The saturation field of the Hubbard model on the kagome lattice

Spin-½ electrons move on an infinite two-dimensional lattice with sites A, B and C in each cell. Each cell's bonds, with the far end's cell offset in brackets, are A–B, A–C, B–C, B–A(1,0), C–A(0,1), B–C(1,−1). Each site has four bonds.

  H = −Σ_bonds t T_ij + Σ_sites U d_i,

with T_ij = Σ_σ (c†_iσ c_jσ + h.c.), n_i = n_i↑ + n_i↓ and d_i = n_i↑ n_i↓. Here t = 1 and U = 4. There is n = 1 electron per site. A field adds −ω times the total Sᶻ. What is the least ω = ω_c at which the state with all spins up is a ground state?

Bounds are rounded outwards (lower ones down, upper ones up), and Lanczos's values of Δ up. Percentages come from the printed bounds.

A lower bound on ω_c. The polarized state cannot hop, and is an eigenstate of H with energy 0 per site. If one flipped spin changes H by Δ, a dilute gas of them wins for ω < −Δ. Apply S⁻_A − S⁻_B, summed over the cells R with phase exp(ik·R) at k = (0, π). Lanczos's recursion from this state has the diagonal elements 0, 4, 4, 4, 4 and squared couplings 12, 10, 271/30, 73559/8130. Two vectors give Δ = 2 − √(4 + 12) ≤ −2.0000, and further ones −2.4494, −2.5774 and −2.6202.
A larger basis has every configuration, up to translation, that H reaches in a few steps from a flip within one site. With 135 of them, the lowest Δ is about −2.600 at k = (0, 0), −2.621 at (0, π/2), −2.638 at (0, π), −2.626 at (π/3, −π/3), −2.642 at (2π/3, −2π/3), −2.630 at (2π/3, 2π/3) and −2.638 at (π, π/2). At k = (2π/3, −2π/3) the proved bounds are:
steps | configurations | ω_c is at least
1 | 15 | 2.1281
2 | 39 | 2.4837
3 | 81 | 2.6217
4 | 135 | 2.6416
6 | 285 | 2.6490
9 | 603 | 2.6494
Going on to 885 configurations adds nothing at this precision.
The flip can also fall apart. A hole at k = (0, 0) changes H by at most −2.0000, and a distant down electron at k = (0, 0) by at most 0.0000, so ω_c ≥ 2, which is no better.

An upper bound. Spread the terms of one cell of H − ωSᶻ − μ Σ n_i over equivalent places in a cluster operator h. The whole is then a positive sum of symmetric copies of h, so if all spins up is lowest in each, it is an exact ground state. The table has the least ω for which this was proved, with each type of term's total shared equally and with the shares optimized. All sites are equivalent. Sites are named by position, so B10 is site B of cell (1,0).
row | sites | bonds | equal weights | optimized | excess over 2.6494 | seconds
(a) | A00 B00 | 1 | 6.247 | 6.247 | 136% | <0.1
(b) | A00 B00 C00 | 3 | 3.820 | 3.820 | 44% | <0.1
(c) | A00 B00 C00 A01 | 4 | 4.865 | 3.703 | 40% | 0.2
(d) | A01 B01 C01 C10 A11 | 6 | 4.486 | 3.396 | 28% | 0.3
(e) | A01 B01 C01 A02 C10 A11 | 7 | 4.827 | 3.349 | 26% | 0.9
(f) | A01 B01 C01 A10 B10 C10 A11 | 9 | 4.474 | 3.216 | 21% | 3

Row (a), with sites numbered from 1 as listed, has bonds 12. At ω = 6.25 and μ = 0.878, take
  h = −6 T_12 + 12(d_1 + d_2)/2 − 2.634(n_1 + n_2)/2 − 18.75(Sᶻ_1 + Sᶻ_2)/2.
All spins up has −12.009. With Sᶻ lower by ½, 1, 3/2, … the lowest levels exceed that by about 0.005, 0.006, 9.38, 18.75. So ω_c ≤ 6.25. The table's 6.247 has a separate certificate, not shown, with less rounded coefficients.

Row (b) has bonds 12 13 23. At ω = 3.82 and μ = 1.201, take
  h = −6(T_12 + T_13 + T_23)/3 + 12(d_1 + d_2 + d_3)/3 − 3.603(n_1 + n_2 + n_3)/3 − 11.46(Sᶻ_1 + Sᶻ_2 + Sᶻ_3)/3.
All spins up has −9.333. The levels exceed that by about 0.71, 0.001, 0.003, 3.82, 8.35, 11.46. So ω_c ≤ 3.82.

Row (d) has bonds 12 13 23 24 25 45. At ω = 3.4 and μ = 1.268, take
  h = −4.23(T_12 + T_23 + T_24 + T_25)/4 − 1.77(T_13 + T_45)/2 + 5.955(d_1 + d_3 + d_4 + d_5)/4 + 6.045 d_2 − 1.528(n_1 + n_3 + n_4 + n_5)/4 − 2.276 n_2 − 6.802(Sᶻ_1 + Sᶻ_3 + Sᶻ_4 + Sᶻ_5)/4 − 3.398 Sᶻ_2.
All spins up has −8.904. The levels exceed that by about 0.22, 0.003, 0.05, 0.21, 0.25, 1.83, 3.30, 4.80, 8.41, 10.20. So ω_c ≤ 3.4. The table's 3.396 has a separate certificate.

Row (e) has bonds 12 13 23 25 26 34 56. At ω = 3.36 and μ = 1.317, take
  h = −1.082 T_12 − 0.968 T_13 − 1.125 T_23 − 1.893(T_25 + T_26)/2 − 0.154 T_34 − 0.778 T_56 + 1.731 d_1 + 5.568 d_2 + 2.208 d_3 + 0.007 d_4 + 2.486(d_5 + d_6)/2 − 0.495 n_1 − 2.063 n_2 − 0.75 n_3 − 0.039 n_4 − 0.604(n_5 + n_6)/2 − 1.733 Sᶻ_1 − 3.303 Sᶻ_2 − 1.881 Sᶻ_3 − 0.119 Sᶻ_4 − 3.044(Sᶻ_5 + Sᶻ_6)/2.
All spins up has −8.991. The levels exceed that by about 0.003, 0.005, 0.008, 0.03, 0.10, 0.29, 0.42, 2.00, 3.31, 4.82, 8.34, 10.08. So ω_c ≤ 3.36. The table's 3.349 has a separate certificate.

Row (f) is best, and equal weights reach only 3.82. Result: 2.6494 ≤ ω_c ≤ 3.216. So no larger complex can lie more than 0.5666 per flip below the best of the trial states. The upper bound comes from row (f), by a separate certificate that is not shown.